Choosing operators to bound an ionization energy: one C–N σ bond and three lone pairs of [F···CH₃···NHCH₃]⁻ with C1 2.02 Å from F and 1.70 Å from N

The reacting complex [F···CH₃···NHCH₃]⁻, with C1 2.02 Å from F and 1.70 Å from N, in a straight line. We keep 8 electrons in 5 localized RHF/6-31G orbitals, and freeze the other 28. Filled in the mean field: 1 = p(F), 2 = p′(F), 3 = σ(C1–N), 4 = sp(N). Empty: 5 = σ*(C1–N).

Let a_p and b_p remove an up and a down electron from orbital p, and E_pq = a_p†a_q + b_p†b_q. Then H = Σ h_pq E_pq + ½ Σ (pq|rs) (E_pq E_rs − δ_qr E_ps) is defined by these rounded integrals, with h_pq = h_qp and (pq|rs) = (qp|rs) = (rs|pq). Any others are set to zero. That can drop small repulsion integrals, apart from their mean field, which we add to h. With that and the rounding, this H is only a model of the active space. Energies are in millihartree.
h11 = −3132, h22 = −3134, h33 = −2832, h44 = −2532, h55 = −2145, h12 = 1, h13 = 2, h14 = −6, h15 = −131, h23 = −1, h24 = 4, h25 = 82, h34 = −175, h35 = 175, h45 = 63
(11|11) = 837, (11|22) = 762, (11|33) = 184, (11|44) = 140, (11|55) = 274, (22|22) = 852, (22|33) = 179, (22|44) = 138, (22|55) = 266, (33|33) = 674, (33|44) = 513, (33|55) = 540, (44|44) = 721, (44|55) = 398, (55|55) = 571
(12|12) = 42, (13|13) = 2, (15|15) = 23, (25|25) = 11, (34|34) = 39, (35|35) = 140, (45|45) = 19
(11|12) = 7, (11|13) = 2, (11|14) = 2, (11|15) = 91, (11|24) = −2, (11|25) = −49, (11|34) = 2, (11|35) = 45, (11|45) = −5, (22|12) = 8, (22|15) = 81, (22|24) = −2, (22|25) = −58, (22|34) = 2, (22|35) = 43, (22|45) = −4, (33|12) = −5, (33|13) = 8, (33|14) = 2, (33|15) = −39, (33|23) = −5, (33|25) = 24, (33|34) = 22, (33|35) = −95, (33|45) = −22, (44|12) = −3, (44|13) = 13, (44|15) = −28, (44|23) = −8, (44|25) = 17, (44|34) = 37, (44|35) = −139, (44|45) = −9, (55|12) = −9, (55|13) = −6, (55|14) = 2, (55|15) = −34, (55|23) = 4, (55|25) = 21, (55|34) = 13, (55|35) = 25, (55|45) = −19
(12|25) = 5, (12|35) = −2, (13|15) = 2, (13|35) = −15, (14|34) = 2, (14|45) = −2, (15|25) = −12, (15|45) = 2, (23|35) = 9, (34|35) = −9, (34|45) = −23

Let E₁ be the lowest energy of this finite-basis H for 8 electrons with total spin 0 (sector 1), and E₂ that for 7 electrons with total spin 1/2 (sector 2), in the same orbitals. To bound E₂ − E₁ we need both energies from both sides. ⟨H⟩ is linear in the moments γ_pq = ⟨E_pq⟩ and Γ(pq|rs) = ⟨E_pq E_rs⟩ − δ_qr γ_ps, the spin-free one- and two-electron reduced density matrices (RDMs). As H is real, we can take the state to be real, with γ_pq = γ_qp and Γ(pq|rs) = Γ(rs|pq) = Γ(qp|sr). Minimizing ⟨H⟩ over all values of the moments that meet a chosen set of necessary conditions is a semidefinite program, and gives a lower bound (the variational 2-RDM method, or bootstrap).

Our operators are the excitations E_pq, the triplet excitations M_pq = √6 b_p†a_q, the singlet pairs S_pq = b_q a_p + b_p a_q, the triplet pairs T_pq = √6 a_q a_p, the hole pairs S† and T†, and c_p = √2 a_p and c†. The square roots only clear fractions. Averaging a state over all directions of its spin leaves γ and Γ unchanged, so we always do so, for trial states too. Then γ and Γ determine the averages of our operators' products. Normal ordering gives
⟨E_pq†E_rs⟩ = δ_pr γ_qs + Γ(qp|rs)
⟨M_pq†M_rs⟩ = 3δ_pr γ_qs − Γ(qp|rs) − 2Γ(qs|rp)

The N-representability conditions that we impose are:
- Sum rules, two for the number of electrons and one for the total spin: in sector 1, Σ γ_pp = 8, Σ_r Γ(pq|rr) = 7γ_pq and Σ_r Γ(pr|rq) = −2γ_pq, and in sector 2, Σ γ_pp = 7, Σ_r Γ(pq|rr) = 6γ_pq and Σ Γ(pq|qp) = −12.
- Box bounds: 0 ≤ γ_pp ≤ 2, 0 ≤ Γ(pp|qq) ≤ 4, and any other γ is within ±1 and Γ within ±2.
- ⟨A†A⟩ ≥ 0 for each single operator A above.
- The square O†O has ⟨O†O⟩ ≥ 0 for every real combination O of the operators in a chosen basis, so that their moment matrix ⟨A†B⟩ is positive semidefinite. It has a block for each type of operator, and the constant 1 counts as type E. Complete blocks give the P (S, T), Q (S†, T†) and G (E, M) conditions. With only two holes, as in sector 1, Q alone would already be exact.

This H is small enough to diagonalize, so we do that first. To make a trial state for each sector, we take the main kets of its exact lowest state, and optimize and round their amplitudes. Each trial state, which we don't normalize, gives an upper bound. In its kets, pq creates the singlet pair a_p†b_q† + a_q†b_p†, pp creates a_p†b_p†, and a lone p creates a_p†.
ψ₁ = 200|11 22 33 44⟩ − 19|11 22 44 55⟩ + 3|11 22 35 44⟩ − 2|11 22 33 55⟩ − 2|11 22 34 55⟩ − 2|22 33 44 55⟩ − |12 33 44 55⟩
Its energy is U₁ ≈ −12692.086, and its correlation energy, counted from its first ket, is 14.1. The orbitals hold 2.00, 2.00, 1.98, 2.00 and 0.02 electrons.

ψ₂ = 200|22 33 44 1⟩ − 123|11 33 44 2⟩ − 57|11 22 33 4⟩ + 54|11 22 44 3⟩ − 23|22 44 55 1⟩ + 17|22 33 44 5⟩ + 15|22 35 44 1⟩ + 14|11 44 55 2⟩ + 10|12 33 44 5⟩ − 9|11 22 44 5⟩ − 9|11 35 44 2⟩ + 7|11 22 35 4⟩ + 7|11 33 44 5⟩ − 6|22 33 45 1⟩ + 4|11 33 45 2⟩ + 4|15 22 33 4⟩ − 4|22 33 55 1⟩ − 3|11 25 33 4⟩ − 3|15 22 44 3⟩ − 3|22 34 55 1⟩ − 2|11 22 33 5⟩ + 2|11 22 55 4⟩ + 2|11 25 44 3⟩ + 2|11 33 55 2⟩ + 2|11 34 55 2⟩ + 2|22 33 55 4⟩ − 2|22 44 55 3⟩ + |12 33 55 4⟩ − |12 44 55 3⟩
Its energy is U₂ ≈ −12555.546, and its correlation energy, counted from the determinant of its most occupied natural orbitals, is 25. The orbitals hold 1.34, 1.75, 1.91, 1.94 and 0.05 electrons, each rounded separately. We also solve each sector with complete blocks beforehand, and use those bounds and the exact energies to decide when to stop.

Each sector's gap is its U minus its lower bound, a gain is a rise of that bound, and the window on E₂ − E₁ is the sum of the two gaps. We use one basis for both sectors. We start with these operators in the basis:
Complete blocks: S, S†, T, T†
The bounds are then −12692.236 and −12578.13.

At each step we look for single operators or groups of up to three that would rule out either sector's minimizer, and shortlist them by cheap estimates that use the trial states. We try each candidate by solving both sectors again, and keep the one that narrows the window most per operator. Those that we show or work through are picked afterwards: the winner, the best for each sector alone, and a sample that favours the better ones. We give each with the lowest eigenvalue that its block would have at each sector's minimizer. It can gain only where that is negative. Choices are made before rounding, and ties or very near ties are broken arbitrarily. Gains, losses and computed bounds follow from the rounded gaps, so a very small gain or loss shows as zero. Moments, matrix entries, weights and other diagnostics are each rounded from unrounded values, so they can disagree in the last digits, or show as zero when small. Numbers are computed in floating point unless they are called proved. Proved bounds are rounded outwards, and their differences come from the printed numbers. By the minimizer we mean the optimal moments, taken near their analytic centre if they aren't unique.

The dual solution is a certificate: it writes ⟨H⟩ as the bound plus nonnegative terms, such as weighted squares. A term's slack is its value in ψ, so the slacks add up to the gap and show where the bound, or ψ, falls short. In a tight certificate, an operator's square can therefore have a large weight only if the operator nearly annihilates ψ. A certificate's split into squares isn't unique, so squares that we quote in different places can come from different splits.

Step 1. The gaps are 0.150 and 22.58. We try 10 candidates, and show 6.
The minimizer in sector 2 has Γ(15|52) = −0.060 (−0.02 in ψ₂; coefficient −24 in ⟨H⟩, counting every term with this moment), Γ(25|52) = −0.08 (−0.04 in ψ₂; coefficient 11 in ⟨H⟩), Γ(15|51) = −0.07 (−0.03 in ψ₂; coefficient 23 in ⟨H⟩) and γ55 = 0.081. For O = E25 + 0.9 E15,
⟨O†O⟩ = [γ55 + Γ(25|52)] + 0.81[γ55 + Γ(15|51)] + 1.8Γ(15|52) = 0.001 + 0.009 − 0.108 = −0.098, against 0.002 in ψ₂.
add | eigenvalue in sector 1 | in sector 2 | gain in sector 1 | in sector 2
E11, E35, E44 | 0.0007 | −0.012 | 0.000 | 0.10
E15, E25 | 0 | −0.054 | 0.000 | 0.52
M21, M35, M55 | 0.0002 | −0.042 | 0.000 | 0.97
M25, M35, M55 | 0.0001 | −0.050 | 0.000 | 0.98
M25, M53, M55 | 0.0002 | −0.035 | 0.000 | 0.60
M35, M55 | 0.0002 | −0.031 | 0.000 | 0.73
We keep M35 and M55. The new certificate in sector 2 has M55 in the square of M55 − 0.35 M35, with weight 27.

Step 2. The gaps are 0.150 and 21.85. We try 18 candidates, and show 5.
The minimizer in sector 2 has Γ(55|55) = 0.08 (0.02 in ψ₂). For A = M55, B = M35 and C = M51,
⟨A†A⟩ = 3γ55 − 3Γ(55|55) = 0.0217
⟨A†B⟩ = −3Γ(35|55) = 0.0626, ⟨B†B⟩ = 3γ55 − 2Γ(33|55) − Γ(35|53) = 0.181
⟨A†C⟩ = 3γ15 − 3Γ(15|55) = −0.128, ⟨B†C⟩ = −3Γ(15|35) = −0.09, ⟨C†C⟩ = 3γ11 − 2Γ(11|55) − Γ(15|51) = 4.22
So O = A − 0.3B + 0.02C has ⟨O†O⟩ = −0.0019, against 0.066 in ψ₂.
add | eigenvalue 1 | eigenvalue 2 | gain 1 | gain 2
M14 | 0.0002 | −0.0016 | 0.000 | 0.05
M21 | 0.0002 | −0.020 | 0.000 | 0.24
M25 | 0.0001 | −0.028 | 0.000 | 0.25
M41 | 0.0002 | −0.0021 | 0.000 | 0.05
M51 | 0.0002 | −0.0020 | 0.000 | 0.04
We keep M25, which moves an electron from σ*(C1–N) to p′(F) and flips its spin. Since M25 takes an electron from the nearly empty σ*(C1–N), it nearly annihilates ψ₂, and its square averages to only 0.022 there. The new certificate in sector 2 has M25 in the square of M55 − 0.36 M35 − 0.16 M25, with weight 26, and its cross terms with M25 supply 25 of the coefficient 42 of Γ(25|55) in ⟨H⟩.

Step 3. The gaps are 0.150 and 21.60. We try 18 candidates, and show 6.
The minimizer in sector 2 has Γ(55|55) = 0.07 (0.02 in ψ₂) and Γ(35|35) = −0.33 (−0.20 in ψ₂; coefficient 140 in ⟨H⟩). For A = M35, B = M55 and C = M53,
⟨A†A⟩ = 3γ55 − 2Γ(33|55) − Γ(35|53) = 0.178
⟨A†B⟩ = −3Γ(35|55) = 0.063, ⟨B†B⟩ = 3γ55 − 3Γ(55|55) = 0.023
⟨A†C⟩ = −3Γ(35|35) = 0.977, ⟨B†C⟩ = 3γ35 − 3Γ(35|55) = 0.258, ⟨C†C⟩ = 3γ33 − 2Γ(33|55) − Γ(35|53) = 5.53
So O = A − 0.9B − 0.14C has ⟨O†O⟩ = −0.017, against 0.086 in ψ₂.
add | eigenvalue 1 | eigenvalue 2 | gain 1 | gain 2
M11 | 0.0001 | −0.0011 | 0.000 | 0.02
M14 | 0.0001 | −0.0013 | 0.000 | 0.03
M15, M43, M53 | 0 | −0.029 | 0.000 | 0.73
M34 | 0.0001 | −0.0015 | 0.000 | 0.04
M41 | 0.0001 | −0.00087 | 0.000 | 0.01
M53 | 0 | −0.012 | 0.000 | 0.28
We keep M53, which moves an electron from σ(C1–N) to σ*(C1–N) and flips its spin. To see why M35 and M53 go together, note that M35|22 44 55 1⟩ = −M53|22 33 44 1⟩. These kets have amplitudes −23 and 200 in ψ₂, so they cancel in M35 − 0.12 M53. Its square averages to 0.011 in ψ₂, against 0.074 for M35 alone. The new certificate in sector 2 has M53 in the square of M55 − 0.85 M35 − 0.18 M25 + 0.1 M53, with weight 22.

Step 4. The gaps are 0.150 and 21.32. We try 18 candidates, and show 9.
Sector 2. Terms with most slack, taking at most one from each block: the square of T13† − 0.64 T23† + 0.22 T14† − 0.15 T24† + … with weight 85 has 7; the square of S33† − 0.33 S35† − 0.31 S12† + 0.29 S11† + … with weight 130 has 3.8.
The minimizer in sector 2 has Γ(11|55) = 0.12 (0.06 in ψ₂) and Γ(14|55) = −0.033 (−0.002 in ψ₂; coefficient 4 in ⟨H⟩). For A = M15, B = M45 and C = M54,
⟨A†A⟩ = 3γ55 − 2Γ(11|55) − Γ(15|51) = 0.055
⟨A†B⟩ = −2Γ(14|55) − Γ(15|54) = 0.071, ⟨B†B⟩ = 3γ55 − 2Γ(44|55) − Γ(45|54) = 0.058
⟨A†C⟩ = −3Γ(15|45) = 0.17, ⟨B†C⟩ = −3Γ(45|45) = 0.08, ⟨C†C⟩ = 3γ44 − 2Γ(44|55) − Γ(45|54) = 5.04
So O = A − 0.9B − 0.02C has ⟨O†O⟩ = −0.028, against 0.052 in ψ₂.
add | eigenvalue 1 | eigenvalue 2 | gain 1 | gain 2
E11, E35, E44 | 0.0007 | −0.017 | 0.000 | 0.29
M13 | 0 | −0.0036 | 0.000 | 0.08
M14 | 0 | −0.00076 | 0.000 | 0.03
M15, M45, M54 | 0 | −0.039 | 0.000 | 0.95
M22 | 0 | −0.0031 | 0.000 | 0.10
M23 | 0 | −0.0037 | 0.000 | 0.08
M33 | 0 | −0.0034 | 0.000 | 0.07
M43 | 0 | −0.0054 | 0.000 | 0.12
M45 | 0 | −0.014 | 0.000 | 0.09
We keep M15, M45 and M54. The new certificate in sector 2 has M54 in the square of M45 + 0.83 M55 − 0.81 M15 + 0.07 M54 + …, with weight 15.

Step 5. The gaps are 0.150 and 20.37. We try 18 candidates, and show 9.
The minimizer in sector 2 has Γ(55|55) = 0.07 (0.02 in ψ₂). For A = M55, B = M45, C = M35 and D = M43,
⟨A†A⟩ = 3γ55 − 3Γ(55|55) = 0.0283
⟨A†B⟩ = −3Γ(45|55) = −0.0247, ⟨B†B⟩ = 3γ55 − 2Γ(44|55) − Γ(45|54) = 0.072
⟨A†C⟩ = −3Γ(35|55) = 0.056, ⟨B†C⟩ = −2Γ(34|55) − Γ(35|54) = −0.017, ⟨C†C⟩ = 3γ55 − 2Γ(33|55) − Γ(35|53) = 0.169
⟨A†D⟩ = −Γ(34|55) − 2Γ(35|54) = 0.019, ⟨B†D⟩ = 3γ35 − Γ(34|45) − 2Γ(35|44) = −0.188, ⟨C†D⟩ = −3Γ(34|35) = 0.099, ⟨D†D⟩ = 3γ33 − 2Γ(33|44) − Γ(34|43) = 0.70
So O = A + 0.8B − 0.4C + 0.2D has ⟨O†O⟩ = −0.012, against 0.052 in ψ₂.
add | eigenvalue 1 | eigenvalue 2 | gain 1 | gain 2
M11, M13 | 0 | −0.024 | 0.000 | 0.88
M11, M33 | 0 | −0.015 | 0.000 | 0.57
M22 | 0 | −0.0023 | 0.000 | 0.10
M23 | 0 | −0.011 | 0.000 | 0.28
M33 | 0 | −0.0076 | 0.000 | 0.21
M41 | 0 | −0.0061 | 0.000 | 0.25
M42 | 0 | −0.0024 | 0.000 | 0.10
M43 | 0 | −0.015 | 0.000 | 0.38
M44 | 0 | −0.0016 | 0.000 | 0.06
We keep M11 and M13. The new certificate in sector 2 has M11 in the square of M35 − 0.73 M15 + 0.33 M25 + 0.13 M13 + 0.1 M11 + …, with weight 42, and its cross terms with M11 supply 3.0 of the coefficient 4 of γ13 in ⟨H⟩.

Step 6. The gaps are 0.150 and 19.49. We try 18 candidates, and show 7.
Sector 2. Slack in each block or other part of the certificate, leaving out any that rounds to zero: M 4.4, S 1.5, S† 5.7, T† 7.9.
The minimizer in sector 2 has Γ(34|53) = −0.02 (0.06 in ψ₂; coefficient −18 in ⟨H⟩) and Γ(14|55) = −0.033 (−0.002 in ψ₂; coefficient 4 in ⟨H⟩). For A = M45, B = M15 and C = M33,
⟨A†A⟩ = 3γ55 − 2Γ(44|55) − Γ(45|54) = 0.0647
⟨A†B⟩ = −2Γ(14|55) − Γ(15|54) = 0.0583, ⟨B†B⟩ = 3γ55 − 2Γ(11|55) − Γ(15|51) = 0.0615
⟨A†C⟩ = −Γ(33|45) − 2Γ(34|53) = 0.1133, ⟨B†C⟩ = −2Γ(13|35) − Γ(15|33) = 0.0751, ⟨C†C⟩ = 3γ33 − 3Γ(33|33) = 0.249
So O = A − 0.6B − 0.3C has ⟨O†O⟩ = −0.0017, against 0.033 in ψ₂.
add | eigenvalue 1 | eigenvalue 2 | gain 1 | gain 2
M12 | 0 | −0.0087 | 0.000 | 0.39
M14 | 0 | −0.0012 | 0.000 | 0.02
M22 | 0 | −0.0075 | 0.000 | 0.33
M24 | 0 | −0.0010 | 0.000 | 0.02
M31 | 0 | −0.0075 | 0.000 | 0.35
M33 | 0 | −0.0031 | 0.000 | 0.17
M51 | 0 | −0.0025 | 0.000 | 0.08
We keep M12, which moves an electron from p′(F) to p(F) and flips its spin. The new certificate in sector 2 has M12 in the square of M35 − 0.7 M15 + 0.41 M25 − 0.06 M12 + …, with weight 44, and its cross terms with M12 supply 6.7 of the coefficient 10 of Γ(12|52) in ⟨H⟩.

Step 7. The gaps are 0.150 and 19.10. We try 18 candidates, and show 9.
Sector 1. Slack by part: M 0.008, S† 0.142.
The minimizer in sector 2 has Γ(55|55) = 0.07 (0.02 in ψ₂). For A = M55, B = M35, C = M31 and D = M11,
⟨A†A⟩ = 3γ55 − 3Γ(55|55) = 0.0200
⟨A†B⟩ = −3Γ(35|55) = 0.0482, ⟨B†B⟩ = 3γ55 − 2Γ(33|55) − Γ(35|53) = 0.168
⟨A†C⟩ = −Γ(13|55) − 2Γ(15|53) = −0.0447, ⟨B†C⟩ = 3γ15 − Γ(13|35) − 2Γ(15|33) = −0.019, ⟨C†C⟩ = 3γ11 − 2Γ(11|33) − Γ(13|31) = 0.369
⟨A†D⟩ = −Γ(11|55) − 2Γ(15|51) = 0.005, ⟨B†D⟩ = −Γ(11|35) − 2Γ(13|51) = −0.061, ⟨C†D⟩ = −3Γ(11|13) = 0.529, ⟨D†D⟩ = 3γ11 − 3Γ(11|11) = 1.55
So O = A − 0.3B + 0.2C − 0.1D has ⟨O†O⟩ = −0.0050, against 0.055 in ψ₂.
add | eigenvalue 1 | eigenvalue 2 | gain 1 | gain 2
M21 | 0 | −0.0010 | 0.000 | 0.00
M31 | 0 | −0.0081 | 0.000 | 0.35
M31, M32, M43 | 0 | −0.018 | 0.000 | 0.74
M31, M32, M51 | 0 | −0.012 | 0.000 | 0.55
M31, M41, M43 | 0 | −0.018 | 0.000 | 0.80
M33 | 0 | −0.0048 | 0.000 | 0.16
M41 | 0 | −0.0021 | 0.000 | 0.04
M43 | 0 | −0.011 | 0.000 | 0.29
M51 | 0 | −0.0024 | 0.000 | 0.07
We keep M31, which moves an electron from p(F) to σ(C1–N) and flips its spin.

Step 8. The gaps are 0.150 and 18.75. We try 18 candidates, and show 6.
Sector 1. Terms with most slack: the square of S22† − 0.61 S45† + 0.54 S34† − 0.53 S12† + … with weight 176 has 0.142.
The minimizer in sector 2 has γ35 = 0.06 (0.11 in ψ₂; coefficient 350 in ⟨H⟩) and Γ(14|55) = −0.031 (−0.002 in ψ₂; coefficient 4 in ⟨H⟩). For A = M45, B = M15 and C = M43,
⟨A†A⟩ = 3γ55 − 2Γ(44|55) − Γ(45|54) = 0.057
⟨A†B⟩ = −2Γ(14|55) − Γ(15|54) = 0.052, ⟨B†B⟩ = 3γ55 − 2Γ(11|55) − Γ(15|51) = 0.061
⟨A†C⟩ = 3γ35 − Γ(34|45) − 2Γ(35|44) = −0.210, ⟨B†C⟩ = −2Γ(14|35) − Γ(15|34) = −0.117, ⟨C†C⟩ = 3γ33 − 2Γ(33|44) − Γ(34|43) = 0.73
So O = A − 0.4B + 0.2C has ⟨O†O⟩ = −0.011, against 0.015 in ψ₂.
add | eigenvalue 1 | eigenvalue 2 | gain 1 | gain 2
E23, E25 | 0.0002 | −0.0055 | 0.000 | 0.02
M21 | 0 | −0.0064 | 0.000 | 0.03
M22 | 0 | −0.0029 | 0.000 | 0.01
M43 | 0 | −0.013 | 0.000 | 0.29
M44 | 0 | −0.0015 | 0.000 | 0.01
M52 | 0 | −0.00034 | 0.000 | 0.01
We keep M43, which moves an electron from σ(C1–N) to sp(N) and flips its spin. The new certificate in sector 2 has M43 in the square of M45 + 0.92 M55 − 0.75 M35 + 0.34 M43 + …, with weight 19, and its cross terms with M43 supply −13 of the coefficient −46 of Γ(34|45) in ⟨H⟩.

Step 9. The gaps are 0.150 and 18.46. We try 17 candidates, and show 9.
The minimizer in sector 2 has Γ(11|35) = −0.012 (0.12 in ψ₂; coefficient 90 in ⟨H⟩), Γ(44|44) = 1.48 (1.89 in ψ₂), Γ(35|44) = 0.265 (0.22 in ψ₂; coefficient −278 in ⟨H⟩), γ11 = 1.52, γ44 = 1.74, γ55 = 0.077, Γ(11|11) = 1.04, Γ(11|44) = 2.519 and Γ(35|53) = 0.000. For O = E35 + 0.35 E11 − 0.35 E44,
⟨O†O⟩ = [γ55 + Γ(35|53)] + 0.1225[γ11 + Γ(11|11)] + 0.1225[γ44 + Γ(44|44)] + 0.7Γ(11|35) − 0.7Γ(35|44) − 0.245Γ(11|44) = 0.077 + 0.314 + 0.394 − 0.008 − 0.186 − 0.617 = −0.026, against 0.066 in ψ₂.
add | eigenvalue 1 | eigenvalue 2 | gain 1 | gain 2
E11, E35, E44 | 0.0007 | −0.021 | 0.000 | 0.45
M14 | 0 | −0.0015 | 0.000 | 0.05
M21, M32, M33 | 0 | −0.010 | 0.000 | 0.50
M33 | 0 | −0.0051 | 0.000 | 0.33
M33, M34, M44 | 0 | −0.0093 | 0.000 | 0.59
M34 | 0 | −0.0019 | 0.000 | 0.09
M41 | 0 | −0.0045 | 0.000 | 0.16
M42 | 0 | −0.00076 | 0.000 | 0.02
M52 | 0 | −0.00050 | 0.000 | 0.02
We keep M33, which flips the spin in σ(C1–N). The operator M33 + 1.3 M43 puts an electron into the combination of orbitals φ3 + 1.3φ4 (where φ_p is orbital p), which already holds 1.99 electrons. So its square averages to only 0.032 in ψ₂, against 0.18 for M33 alone. The new certificate in sector 2 has M33 in the square of M35 − 0.81 M15 − 0.64 M55 − 0.42 M33 − 0.27 M43 + …, with weight 42, and its cross terms with M33 supply −29 of the coefficient −78 of Γ(15|33) in ⟨H⟩.

Step 10. The gaps are 0.150 and 18.13. We try 16 candidates, and show 6.
The minimizer in sector 2 has Γ(11|35) = −0.007 (0.12 in ψ₂; coefficient 90 in ⟨H⟩), Γ(44|44) = 1.48 (1.89 in ψ₂), Γ(35|44) = 0.265 (0.22 in ψ₂; coefficient −278 in ⟨H⟩), γ11 = 1.53, γ44 = 1.74, γ55 = 0.077, Γ(11|11) = 1.06, Γ(11|44) = 2.537 and Γ(35|53) = −0.004. For O = E35 − 0.35 E44 + 0.34 E11,
⟨O†O⟩ = [γ55 + Γ(35|53)] + 0.1225[γ44 + Γ(44|44)] + 0.1156[γ11 + Γ(11|11)] − 0.7Γ(35|44) + 0.68Γ(11|35) − 0.238Γ(11|44) = 0.073 + 0.394 + 0.299 − 0.186 − 0.005 − 0.604 = −0.029, against 0.067 in ψ₂.
add | eigenvalue 1 | eigenvalue 2 | gain 1 | gain 2
E11, E35, E44 | 0.0007 | −0.022 | 0.000 | 0.49
M21, M23, M34 | 0 | −0.0085 | 0.000 | 0.31
M22 | 0 | −0.00092 | 0.000 | 0.01
M24 | 0 | −0.00093 | 0.000 | 0.03
M34 | 0 | −0.0024 | 0.000 | 0.13
M41 | 0 | −0.0052 | 0.000 | 0.13
We keep E11, E35 and E44. Note that E11|22 33 44 1⟩ = 0.5 E44|22 33 44 1⟩. So this ket of ψ₂ is annihilated by E11 − 0.5 E44. Its square averages to 0.42 in ψ₂, against 2.0 for E11 alone. The new certificate in sector 2 has E44 in the square of E35 − 0.33 E44 + 0.31 E11, with weight 36.

With 16 operators added, the gaps are 0.150 and 17.64. We stop here to keep the program small. Complete blocks would leave 0.150 and 1.247.

The sum-of-squares certificate for the conditions that we chose, rounded to rational numbers and verified in exact arithmetic, proves E₁ ≥ −12692.237. These are some of its main squares:
weight | operator | slack
887 | S12† + 0.09 S25† + 0.03 S24† + 0.03 S14† + … | 0.008
482 | S34† − 0.13 S45† + 0.09 S33† + 0.08 S44† + … | 0.010
463 | S11† + 0.17 S15† + 0.06 S14† + … | 0.007
74 | M35 − 0.12 M15 + 0.1 M33 − 0.09 M53 + … | 0.003
Since S12† puts an electron into the nearly full p′(F), it nearly annihilates ψ₁, and its square averages to only 0.0001 there.

The sum-of-squares certificate for the conditions that we chose, rounded to rational numbers and verified in exact arithmetic, proves E₂ ≥ −12573.19. These are some of its main squares:
weight | operator | slack
409 | T12† − 0.09 T25† − 0.06 T23† − 0.05 T15† + … | 0.005
217 | S11† + 0.17 S15† + 0.11 S13† + 0.03 S35† + … | 0.2
52 | M35 − 0.63 M15 − 0.42 M55 − 0.38 M33 + … | 2.0
22 | S35 − 0.98 S55 − 0.63 S45 + 0.44 S15 + … | 1.0
The operator T25† + 0.6 T15† puts an electron into the combination of orbitals φ2 + 0.6φ1, which already holds 2.00 electrons. So its square averages to only 0.0005 in ψ₂, against 0.72 for T25† alone.

With the trial states, we have proved −12692.24 ≤ E₁ ≤ −12692.08 and −12573.19 ≤ E₂ ≤ −12555.54, and so 118.89 ≤ E₂ − E₁ ≤ 136.70. In particular, sector 1 is the lower. This holds for this rounded H, and is not a bound for the real molecule. Our earlier diagonalization gave E₂ − E₁ ≈ 136.53.